Diffusion coefficient of an exclusion process with longer or concerted jumps

Each site of an infinite chain is empty (0) or holds a particle (1). Strings of adjacent sites change at these rates:
0101 ⇌ 0011: 2 both ways
1100 ⇌ 1010: 2 both ways
1101 ⇌ 1011: 1 both ways
100 ⇌ 001: 2 both ways
110 ⇌ 011: 2 both ways
In equilibrium the sites are independent, and 0, 1 have probabilities 1/2, 1/2. Particles are conserved, so there is no gap: if nothing else is conserved, hydrodynamics predicts that a wave of small wave number k relaxes at the rate Dk². Bound the Green–Kubo coefficient D.

Bounds are rounded outwards (lower ones down, upper ones up). Percentages come from the printed bounds, and the one after “at least” is rounded down.

The density is 1/2, and the particle number's variance per site is χ = 1/4. By the Varadhan–Spohn formula, Dχ is the infimum of ΣPc(d + δG)². The sum is over the forward moves, of probability P, rate c and particle displacement d, and δG is the change in any weighted count G of local patterns. G = 0 gives Dχ ≤ (1/16)(2) + (1/16)(2) + (1/16) + (1/8)(2)(4) + (1/8)(2)(4) = 37/16, so D ≤ 37/4.

Upper bounds. Let N count a pattern, with * for any site. Scaling one count optimally removes b²/A, where b = ΣPc·d·δG and A = ΣPc·δG². For G = N(1*11) − N(11*1), the flux Pc splits by (d, δG) as (1, −1): 9/64, (1, 0): 33/256, (1, 1): 5/128, (1, 2): 1/256, (2, −2): 1/128, (2, −1): 3/32, (2, 0): 19/64, (2, 1): 3/32, (2, 2): 1/128. The distinct gains from a pattern of up to 4 sites that contains no 0, alone or less its mirror image:
G | b | A | D ≤
N(1*11) | −3/64 | 3/8 | 9.227
N(1*11) − N(11*1) | −3/32 | 57/128 | 9.172

Lower bounds. Take other reversible rates a, of either sign, on the same moves, such that forward minus backward rates in a window equal h(window less its last site) − h(window less its first). Then ΣPa·δG = 0 for every G, and Cauchy–Schwarz gives Dχ ≥ (ΣPad)²/Σ(Pa²/c).
With each rule padded to 4 sites (an odd extra site goes on the right), take a = 1 for 0101→0011, 1 for 1100→1010, 2 for 1101→1011, 5 for 1000→0010, 5 for 1001→0011, 5 for 1100→0110, 5 for 1101→0111. Then h = 5[*1*] + [*11] + 5[1**] − [1*1] + [11*], where brackets test a pattern. So Dχ ≥ (11/4)²/(55/16), and D ≥ 44/5.
With each rule padded to 6 sites (an odd extra site goes on the right), take a = 8 for 001010→000110, 5 for 001011→000111, 10 for 101010→100110, 7 for 101011→100111, 8 for 011000→010100, 10 for 011001→010101, 5 for 111000→110100, 7 for 111001→110101, 7 for 011010→010110, 6 for 011011→010111, 6 for 111010→110110, 5 for 111011→110111, 22 for 010000→000100, 22 for 010001→000101, 19 for 010010→000110, 21 for 010011→000111, 19 for 110000→100100, 19 for 110001→100101, 16 for 110010→100110, 18 for 110011→100111, 18 for 011000→001100, 16 for 011001→001101, 19 for 011010→001110, 19 for 011011→001111, 21 for 111000→101100, 19 for 111001→101101, 22 for 111010→101110, 22 for 111011→101111. Then h = 22[**1**] + 5[**11*] − [**111] + 22[*1***] − 8[*1*1*] + 3[*1*11] + [*11**] − 2[*11*1] + 3[*111*] + 3[1**1*] − 2[1**11] + 2[1*1*1] − 6[1*11*] − 3[11***] + 3[11*1*] + 3[111**]. So Dχ ≥ (177/16)²/(54), and D ≥ 9.065.

Optimizing over all patterns, or all such rates, within a window:
sites | independent choices of a | D ≥ | D ≤ | seconds
2 | – | – | 9.250 | <0.01
3 | – | – | 9.250 | <0.01
4 | 3 | 8.800 | 9.1711 | 0.01
5 | – | – | 9.1692 | 0.03
6 | 10 | 9.067 | 9.1673 | 0.2
7 | – | – | 9.1671 | 0.4
8 | 37 | 9.148 | 9.1670 | 2
10 | 144 | 9.1645 | – | 2

So 9.1645 ≤ D ≤ 9.1670, a width of 0.027% of the upper bound. The uncorrelated estimate G = 0 is too high by at least 0.90%. With the same rates at other densities (a on 8 sites, G on 7):
density | bound from G = 0 | D ≥ | D ≤
1/10 | 8.370 | 8.356 | 8.360
1/4 | 8.813 | 8.756 | 8.767
3/4 | 9.313 | 9.252 | 9.264
9/10 | 9.170 | 9.155 | 9.159